Bottom of the lowest band, from local energies, in a rectangular lattice with plane group pg

A particle in the infinite continuum has H = −∇² + V, where

V = −0.2 C₁ + 0.2 C₂ + 0.2 C₃
C₁ = cos x
C₂ = sin x cos y
C₃ = sin 2y

The coordinates are the phases bᵢ·r of the cell's reciprocal basis, so ∇² = ∂x² + 0.75∂y², with energies in units of ħ²b₁²/2m. Reciprocal vectors G = (h, j) have integer entries, and |G|² = h² + 0.75j². Bound the least energy E₀, which is measured from V's mean.

Bounds are rounded outwards (lower ones down, upper ones up). Percentages come from the printed numbers.

Term by term V ≥ −(0.2×1 + 0.2×1 + 0.2×1) = −0.6, and subdividing the cell proves V ≥ v = −0.449. To improve on E₀ ≥ −0.449, write H = (∇ + ∇S)†·(∇ + ∇S) + ε, with S real and periodic. Here ε = V + ∇²S − |∇S|² is the local energy of exp(−S). The first term is nonnegative and annihilates exp(−S), so min ε ≤ E₀ ≤ max ε (Barta).

Build S from C₁, C₂ and C₃. Each symmetrized wave C below has −∇²C = tC, so its coefficient in ∇Cᵢ·∇Cⱼ is that in CᵢCⱼ times (tᵢ + tⱼ − t)/2.

wave | t | size at most
C₁ | 1 | 1
C₂ | 1.75 | 1
C₃ | 3 | 1
C₄ = sin x sin y | 1.75 | 1
C₅ = cos 2y | 3 | 1
C₆ = cos 2x | 4 | 1
C₇ = cos x sin 2y | 4 | 1
C₈ = sin 2x cos y | 4.75 | 1
C₉ = cos 2x cos 2y | 7 | 1
C₁₀ = sin x sin 3y | 7.75 | 1
C₁₁ = cos 4y | 12 | 1

C₁² = 1/2 + (1/2) C₆, so |∇C₁|² = 1/2 − (1/2) C₆
C₁C₂ = (1/2) C₈, so ∇C₁·∇C₂ = −(1/2) C₈
C₁C₃ = C₇, so ∇C₁·∇C₃ = 0
C₂² = 1/4 + (1/4) C₅ − (1/4) C₆ − (1/4) C₉, so |∇C₂|² = 7/16 + (1/16) C₅ + (1/16) C₆ + (7/16) C₉
C₂C₃ = (1/2) C₄ + (1/2) C₁₀, so ∇C₂·∇C₃ = (3/4) C₄ − (3/4) C₁₀
C₃² = 1/2 − (1/2) C₁₁, so |∇C₃|² = 3/2 + (3/2) C₁₁

For S = s₁C₁ + s₂C₂ + s₃C₃, ε has mean −0.5 s₁² − 0.4375 s₂² − 1.5 s₃², and its terms include C₁ times −0.2 − s₁, C₂ times 0.2 − 1.75 s₂ and C₃ times 0.2 − 3 s₃.

The coefficients −0.2, 4/35 and 1/15 would make ∇²S cancel V. Tuned for a term-by-term estimate, S = −0.2 C₁ + 0.11 C₂ + 0.067 C₃ gives
ε = −0.03202725 + 0.0075 C₂ − 0.001 C₃ − 0.011055 C₄ − 0.00075625 C₅ + 0.01924375 C₆ − 0.022 C₈ − 0.00529375 C₉ + 0.011055 C₁₀ − 0.0067335 C₁₁.
The waves add up to at most 0.08464 in size, so E₀ ≥ −0.1167.

Tuned for the true minimum, S = −0.17 C₁ + 0.096 C₂ + 0.065 C₃ gives
ε = −0.0248195 − 0.03 C₁ + 0.032 C₂ + 0.005 C₃ − 0.00936 C₄ − 0.000576 C₅ + 0.013874 C₆ − 0.01632 C₈ − 0.004032 C₉ + 0.00936 C₁₀ − 0.0063375 C₁₁.
At (π/2, π), ε ≈ −0.0736, and subdivision proves −0.0746 ≤ ε ≤ 0.044 everywhere.

Since min ε is concave in S, it can be maximized numerically, and then proved by subdivision. The listed waves join S in order of their terms' sizes in the last ε above. The shortfall is measured from the upper end of −0.031897 ≤ E₀ ≤ −0.031896, which Ritz's method and a Schur complement give in 434 fully symmetric functions (the ground state is positive, so it has that symmetry).

waves in S | rounded coefficients of C₁, C₂, C₃ | E₀ ≥ | relative shortfall | time
C₁, C₂ and C₃ | −0.17, 0.096, 0.066 | −0.0746 | 134% | 35 ms
+ C₆, C₈ | −0.19, 0.10, 0.065 | −0.0559 | 75% | 42 ms
+ C₄, C₁₀, C₁₁ | −0.19, 0.11, 0.067 | −0.0379 | 19% | 43 ms
+ C₅, C₇, C₉ | −0.20, 0.11, 0.066 | −0.0352 | 10% | 47 ms
+ 11 more from the previous row's ε | −0.20, 0.11, 0.066 | −0.0334 | 4.7% | 89 ms
+ 22 more from the previous row's ε | −0.20, 0.11, 0.066 | −0.03269 | 2.5% | 0.3 s

The dual of the first row minimizes the energy over densities subject only to the uncertainty relation ⟨−∇²⟩ ≥ (1/4) ⟨C₁⟩²/⟨1/2 − (1/2) C₆⟩ and those for other mixtures of C₁, C₂ and C₃. These means are uncertified:

mean of | relaxed density | ground state
C₁ | 0.30 | 0.19
C₂ | −0.16 | −0.06
C₃ | −0.21 | −0.07
−∇² | 0.058 | 0.031

Second-order perturbation theory gives −0.2²×(1/2)/1 − 0.2²×(1/4)/1.75 − 0.2²×(1/2)/3 ≈ −0.03238, which is provably too low, by about 1.5% of |E₀|.